Moment hierarchy for the spin-1 Heisenberg model on a modulated dice lattice, J = (−1, 0.5, 0.4)

Spins 1 sit on an infinite dice lattice with a periodic pattern of couplings. Its 2D cell has six sites (A1, A2, B1 to B4), and B3(0,1) is B3 shifted by (0,1) cells. Each cell's twelve bonds form three symmetry classes:
class 1, J₁ = −1: A1–B2, A1–B4, A2–B1, A2–B3(0,1) (making three-site paths)
class 2, J₂ = 0.5: A1–B2(1,0), A1–B4(1,0), A2–B1(−1,0), A2–B3(−1,1) (making three-site paths)
class 3, J₃ = 0.4: A1–B1, A1–B3, A2–B2, A2–B4(0,1) (making three-site paths)
H = Σ J Sᵢ·Sⱼ counts each bond once, with ħ = 1. Bound the ground-state energy per site, e.

Bounds and proved ranges are rounded outwards (lower ends down, upper ends up). Gaps and percentages come from the printed numbers.

Let c₁, c₂, c₃ be the means of ⟨S·S⟩ over each class. Then e = −(2/3)c₁ + (1/3)c₂ + (4/15)c₃. Adding angular momenta shows −c₁ ≥ −1 on a bond, 2c₂ + c₃ ≥ −4 on a three-arm star (A1, B1, B2(1,0), B4(1,0)) and 2c₂ + 2c₃ ≥ −5 on a four-arm star (A1, B1, B3, B2(1,0), B4(1,0)). Multiplying by 2/3, 1/15 and 0.1 and summing gives e ≥ −1.4334.

Any state bounds e from above. These repeat a unit along the given cell vectors, perhaps with commuting or disjoint gates on top, so that interval arithmetic can evaluate them on the infinite lattice.
optimized unit | repeated by | e ≤
twelve unentangled spins | (2,0) (0,1) | −1.2666
twelve spins with 24 commuting gates exp(−iθSᶻSᶻ), one a bond, in local axes | (2,0) (0,1) | −1.3178
one 9-site, one 8-site and one 7-site cluster | (4,0) (0,1) | −1.2984
two 10-site, one 3-site and one 1-site cluster joined by seven 3-site and one 2-site gate | (2,1) (2,−1) | −1.3190

The matrix ⟨P†Q⟩ over any list of operators is positive semidefinite in every state. A ground state averaged over symmetries keeps its energy, so entries can be equated under translations and 4 point operations, and many vanish or coincide by spin symmetries and time reversal. Optimizing over the remaining entries, or moments, is a semidefinite program, whose dual certificate is verified in interval arithmetic. Lists are centred on A1 and B1, with 1 included, and reach is the sum of an operator's sites' distances from the centre, in bonds. For example, with A1, B2, B2(1,0) as sites 0 to 2, the matrix's real part, summed over components, includes
P \ Q | S₀ | S₁ | S₂ | iS₀×S₁ | iS₀×S₂
S₀ | 2 | c₁ | c₂ | −c₁ | −c₂
S₁ | c₁ | 2 | ⟨S₁·S₂⟩ | c₁ | 0
S₂ | c₂ | ⟨S₁·S₂⟩ | 2 | 0 | c₂
iS₀×S₁ | −c₁ | c₁ | 0 | 4 − c₁ − ⟨(S₀·S₁)²⟩ | 2⟨S₁·S₂⟩ − Re⟨(S₀·S₁)(S₀·S₂)⟩
iS₀×S₂ | −c₂ | 0 | c₂ | 2⟨S₁·S₂⟩ − Re⟨(S₀·S₁)(S₀·S₂)⟩ | 4 − c₂ − ⟨(S₀·S₂)²⟩

rung | operators added (how many at each centre) | moments | e ≥ | relative gap to −1.3190 | uncertified c₁, c₂, c₃ | seconds
1 | Sᵢ to reach 1 (7+4) | 14 | −2.5334 | 92% | 2.00, −2.00, −2.00 | <0.1
2 | Sᵢ to reach 3 (31+25) | 89 | −2.5334 | 92% | 2.00, −2.00, −2.00 | <0.1
3 | Sᵢ·Sⱼ on bonds to reach 3 (18+18) | 180 | −2.5334 | 92% | 2.00, −2.00, −2.00 | <0.1
4 | Sᵢ×Sⱼ on bonds to reach 3 (18+18) | 325 | −1.3882 | 5.2% | 0.98, −1.25, −1.21 | 0.1
5 | rank-2 SᵢSⱼ on bonds to reach 3 (18+18) | 325 | −1.3880 | 5.2% | 0.98, −1.25, −1.21 | 0.1
6 | products of spins two steps apart to reach 2 (63+45) | 1076 | −1.3614 | 3.2% | 0.97, −1.21, −1.16 | 0.8
7 | three-spin products to reach 2 (60+12) | 1388 | −1.3600 | 3.1% | 0.97, −1.21, −1.16 | 1
8 | Sᵢ to reach 6 (91+100); Sᵢ×Sⱼ on bonds to reach 5 (42+39) | 4375 | −1.3492 | 2.3% | 0.97, −1.20, −1.15 | 35
Rank 2 is the symmetric traceless part of the tensor product, and pairs two steps apart get all three products. Three-spin products live on connected triples, as Sᵢ(Sⱼ·Sₖ) and Sᵢ·(Sⱼ×Sₖ). The levels of a bond require −c₁ ≥ −1, but rungs 1, 2 and 3 have −2.00, −2.00 and −2.00. Rung 4 has −0.98.

Starting from rung 7's −1.3600, each group of operators is either dropped or extended by one shell, and the extensions' gains were used to choose rung 8:
operators | e ≥ if dropped | next reach (how many) | moments | e ≥ if extended
Sᵢ | −1.3842 | 4 (43+49) | 1939 | −1.3534
Sᵢ·Sⱼ on bonds | −1.3621 | 5 (42+39) | 1750 | −1.3599
Sᵢ×Sⱼ on bonds | −1.3773 | 5 (42+39) | 2112 | −1.3544
rank-2 SᵢSⱼ on bonds | −1.3600 | 5 (42+39) | 2474 | −1.3600
products of spins two steps apart | −1.3693 | not run | – | –
three-spin products | −1.3614 | 3 (108+72) | 2813 | −1.3586
Dropping Sᵢ costs most, 0.0242 or 59% of that rung's gap. Of the extensions that were run, that of Sᵢ gains most, 0.0066 or 16% of that rung's gap.

Rung 8 raises the −1.4334 worked out above to −1.3492, with a separate certificate that isn't printed. So −1.3492 ≤ e ≤ −1.3190, which is 0.0524 to 0.0826 below the unentangled state's −1.2666. Quantum Monte Carlo on 960 sites at temperature 1/20 gives an uncertified −1.3386 ± 0.0004, 35% of the way from the lower bound to the upper. Minimizing and maximizing a mean under rung 7 and e ≤ −1.3190 bounds it too.
symmetry-averaged mean | rung 8, uncertified | best trial state | proved range
c₁ | 0.968 | 0.964 | ≥ 0.869
c₂ | −1.195 | −1.168 | −1.365 to −0.968
c₃ | −1.145 | −1.076 | −1.336 to −0.885
S·S on A1–A2 (2 steps) | −0.968 | not run | −1.209 to −0.619
S·S on A1–A1(1,0) (2 steps) | −0.988 | not run | −1.218 to −0.661
S·S on A1–B1(1,0) (3 steps) | 0.957 | not run | ≥ 0.574
S·S on A1–B1(−1,0) (3 steps) | 0.943 | not run | not run
S·S on A1–A1(0,1) (4 steps) | 0.912 | not run | not run

At other values of J₃, rung 7 and a state with commuting gates, its repeating unit and angles chosen afresh for each row, give these bounds, beside the rung's uncertified means:
J₃ | e ≥ | e ≤ | relative gap | c₁ | c₂ | c₃ | S·S on A1–A2
−0.2 | −1.2013 | −1.1691 | 2.8% | 0.97 | −1.28 | 0.94 | 0.92
0 | −1.0902 | −1.0409 | 4.7% | 0.97 | −1.34 | 0.00 | 0.00
0.2 | −1.2112 | −1.1743 | 3.1% | 0.97 | −1.26 | −1.06 | −0.96
0.6 | −1.5192 | −1.4691 | 3.4% | 0.96 | −1.16 | −1.22 | −0.98
0.8 | −1.6853 | −1.6264 | 3.6% | 0.96 | −1.12 | −1.27 | −0.97
1.2 | −2.0317 | −1.9543 | 4.0% | 0.93 | −1.04 | −1.33 | −0.92